Weighted clusters for the mixed-field Ising antiferromagnet on the J₁–J₂–J₃ simple cubic lattice, J = (1, 0.4, 1), g = 10, h = 7

Spins 1/2 with Pauli matrices X, Y, Z sit on the infinite J₁–J₂–J₃ simple cubic lattice. Its 3D cell has one site (A), and A(1,0,0) is A shifted by (1,0,0) cells. Each cell's 13 bonds form three symmetry classes:
class 1, J₁ = 1: A–A(1,0,0), A–A(0,1,0), A–A(0,0,1) (first neighbours, making a connected net)
class 2, J₂ = 0.4: A–A(1,1,0), A–A(1,−1,0), A–A(1,0,1), A–A(1,0,−1), A–A(0,1,1), A–A(0,1,−1) (second neighbours, making separate nets)
class 3, J₃ = 1: A–A(1,1,1), A–A(1,1,−1), A–A(1,−1,1), A–A(1,−1,−1) (third neighbours, making separate nets)
H = Σ J ZᵢZⱼ − h Σ Xᵢ − g Σ Zᵢ counts each bond once, with g = 10 and h = 7. Bound the ground-state energy per site, e.

Bounds are rounded outwards (lower ones down, upper ones up). Unless stated otherwise, gaps and percentages come from the printed numbers.

Let z₁, z₂, z₃ be the means of ⟨ZZ⟩ over each class, x that of ⟨X⟩ over the sites and m that of ⟨Z⟩ over the sites. Then e = 3z₁ + 2.4 z₂ + 4z₃ − 7x − 10m. A site's X term anticommutes with its half of its bonds plus its Z term, of norm 19.4. Their squares add, so e ≥ −√(7² + 19.4²) ≥ −20.6243.

Any state bounds e from above. These repeat a unit along the given cell vectors, perhaps with commuting or disjoint gates on top, so that interval arithmetic can evaluate them on the infinite lattice.
optimized unit | repeated by | e ≤
two unentangled spins | (1,1,0) (1,0,1) (0,1,1) | −8.9221
one spin with 13 commuting gates exp(−iθSᶻSᶻ), one a bond, in local axes | (1,0,0) (0,1,0) (0,0,1) | −9.0669
one 16-site cluster | (2,−2,0) (1,1,2) (1,1,−2) | −8.9788
one 16-site cluster joined by four 4-site gates | (2,−1,2) (1,2,0) (1,−1,−2) | −9.0033

For Anderson's cluster bound, spread one cell's total couplings, 3 for z₁, 2.4 for z₂, 4 for z₃, −7 for x and −10 for m, over the matching terms in a cluster, to make an operator W. Averaged over its symmetry copies, ⟨W⟩ = e in the ground state, so e ≥ λ for its lowest eigenvalue λ. The weights can be tuned, and other terms added with weights that cancel over equivalent places, since neither changes that average. These are six of 50 clusters tried with tuned weights, each the best trade-off of bound and simplicity in its size range, except III, picked as a weaker contrast:
I, a triangle with two of its 42 neighbours: A, A(1,0,0), A(0,0,−1), A(1,1,−1), A(1,−1,−1)
II, a triangle with four of its 42 neighbours: A, A(1,0,0), A(0,0,−1), A(1,1,0), A(1,−1,0), A(0,1,−1), A(0,−1,−1)
III, an 8-site simplex: A, A(1,0,0), A(0,−1,0), A(0,0,−1), A(1,−1,0), A(1,0,−1), A(0,−1,−1), A(1,−1,−1)
IV, a 5-site simplex with four of its 56 neighbours: A, A(1,0,0), A(0,−1,0), A(0,0,−1), A(1,−1,−1), A(−1,1,1), A(1,1,−1), A(1,−1,1), A(−1,−1,−1)
V, a 7-site simplex with four of its 56 neighbours: A, A(1,0,0), A(0,−1,0), A(0,0,−1), A(1,−1,0), A(1,0,−1), A(0,−1,−1), A(1,−1,−1), A(1,1,−1), A(1,−1,1), A(−1,−1,−1)
VI, a 7-site simplex with five of its 56 neighbours: A, A(1,0,0), A(0,−1,0), A(0,0,−1), A(1,−1,0), A(1,0,−1), A(0,−1,−1), A(1,−1,−1), A(−1,1,1), A(1,1,−1), A(1,−1,1), A(−1,−1,−1)

The table has certified lower bounds on e, with the number of free weights in brackets. The gap is from a row's best bound to the best trial state's energy, relative to that energy's magnitude, 9.0669.
cluster | sites | bonds by class | equal weights | tuned weights | added pair terms | added three-site terms | gap | seconds
I | 5 | 2+5+2 | −12.3063 | −9.6881 (5) | −9.6787 (11) | −9.6784 (15) | 6.7% | 0.1
II | 7 | 6+7+4 | −10.8573 | −9.5286 (7) | −9.4879 (20) | −9.4827 (66) | 4.6% | 0.9
III | 8 | 12+12+4 | −9.6602 | none free | none free | none free | 6.5% | 0.1
IV | 9 | 3+12+5 | −14.0613 | −9.4356 (12) | −9.3610 (43) | −9.3578 (149) | 3.2% | 21
V | 11 | 15+18+7 | −10.6116 | −9.3280 (17) | −9.2911 (57) | not run | 2.5% | 10
VI | 12 | 15+18+8 | −11.0202 | −9.3039 (20) | −9.2542 (76) | not run | 2.1% | 40
On VI, tuned weights close 88% of the gap from −11.0202 and added pair terms 2.5%. The 7 sites of II beat the 8 of III by 0.1775.

Number the sites of IV from 1 to 9. Each row's terms share its weight evenly.
for | terms | equal weight | mean in a ground state of that W | tuned weight
z₁ | 1–2, 1–3, 1–4 | 3 | −0.831 | 3
z₂ | 2–3, 2–4, 3–4 | 0.6 | 0.703 | 0.57
z₂ | 2–5, 3–5, 4–5 | 0.6 | 0.729 | 0.87
z₂ | 2–7, 2–8, 3–8, 3–9, 4–7, 4–9 | 1.2 | 0.749 | 0.96
z₃ | 1–5 | 0.8 | −0.860 | 1.18
z₃ | 1–6 | 0.8 | −0.913 | 0.38
z₃ | 1–7, 1–8, 1–9 | 2.4 | −0.882 | 2.44
x | 1 | −7/9 | 0.163 | −5.05
x | 2, 3, 4 | −7/3 | 0.539 | −0.33
x | 5 | −7/9 | 0.490 | −0.59
x | 6 | −7/9 | 0.379 | −0.03
x | 7, 8, 9 | −7/3 | 0.447 | −1
m | 1 | −10/9 | −0.986 | −4.7
m | 2, 3, 4 | −10/3 | 0.841 | −2.37
m | 5 | −10/9 | 0.871 | −1.02
m | 6 | −10/9 | 0.925 | −0.17
m | 7, 8, 9 | −10/3 | 0.894 | −1.74
Equal weights let m be −0.986 on site 1 but 0.925 on the equivalent site 6. Tuning gives these two terms the weights −4.7 and −0.17, and both means become 0.341 in a mixture of the tuned W's lowest states. With these rounded weights, interval Cholesky factorization proves W ≥ −9.4358, so e ≥ −9.4358. The table's −9.4356 comes from a separate certificate, with the weights tuned to seven decimals.

That optimum still tells apart operators that the lattice makes equivalent. Added terms equalize the sets (a), (b) and (c) in turn, each the best of up to four tried, using four of the 31 further free weights.
set | added terms | mean just before its turn | weight
(a) | Y₁Y₅ | 0.138 | 1.11
(a) | Y₁Y₆ | 0.053 | −0.6
(a) | Y₁Y₇, Y₁Y₈, Y₁Y₉ | 0.100 | −0.51
(b) | Y₆Y₇, Y₆Y₈, Y₆Y₉ | 0.048 | 0.08
(b) | Y₇Y₈, Y₇Y₉, Y₈Y₉ | −0.051 | −0.08
(c) | Z₂Z₆, Z₃Z₆, Z₄Z₆ | 0.166 | −0.05
(c) | Z₃Z₇, Z₄Z₈, Z₂Z₉ | 0.327 | 0.05
The 17 earlier weights are now 3, 0.53, 1.54, 0.33, 2.7, −0.05, 1.35, −5.1, −0.12, −1.57, −0.02, −0.19, −4.72, −2.27, −2.28, 0.03, −0.76. With this rounding, W ≥ −9.3876, so e ≥ −9.3876, a gain of 0.0482. With unrounded weights, the three steps bring 85%, 7% and 9% of the gain (101% in all, owing to rounding). The table's −9.3610 comes from a separate certificate, with all 43 free weights tuned to seven decimals.

The best lower bound is the table's entry for VI with added pair terms, whose certificate isn't printed. So −9.2542 ≤ e ≤ −9.0669, which is 0.1448 to 0.3321 below the unentangled state's −8.9221.
uncertified mean | optimum of cluster VI | best trial state | difference × coefficient in e
z₁ | 0.0522 | 0.1016 | 0.1482
z₂ | 0.1315 | 0.1341 | 0.0062
z₃ | −0.0152 | 0.0946 | 0.4392
x | 0.8819 | 0.9127 | −0.2156
m | 0.3493 | 0.3683 | −0.1900
The last column adds up to 0.1880, which differs from cluster VI's gap of 0.1873 owing to rounding.

Retuning cluster V, without added terms, at other values of g gives these bounds, beside some of its uncertified means:
g | e ≥ | m
4 | −7.8962 | 0.13
6 | −8.2331 | 0.20
8 | −8.7096 | 0.27
12 | −10.0892 | 0.42
14 | −10.9916 | 0.49
18 | −13.2055 | 0.62
Used as a trial state at another g, the original ground state has energy e + (−m)(g − 10), which can't be below that row's bound. Since e ≤ −9.0669, g = 14 gives m ≤ (−10.9916 + 9.0669)/(−4) ≤ 0.482 and g = 6 gives m ≥ (−8.2331 + 9.0669)/4 ≥ 0.208.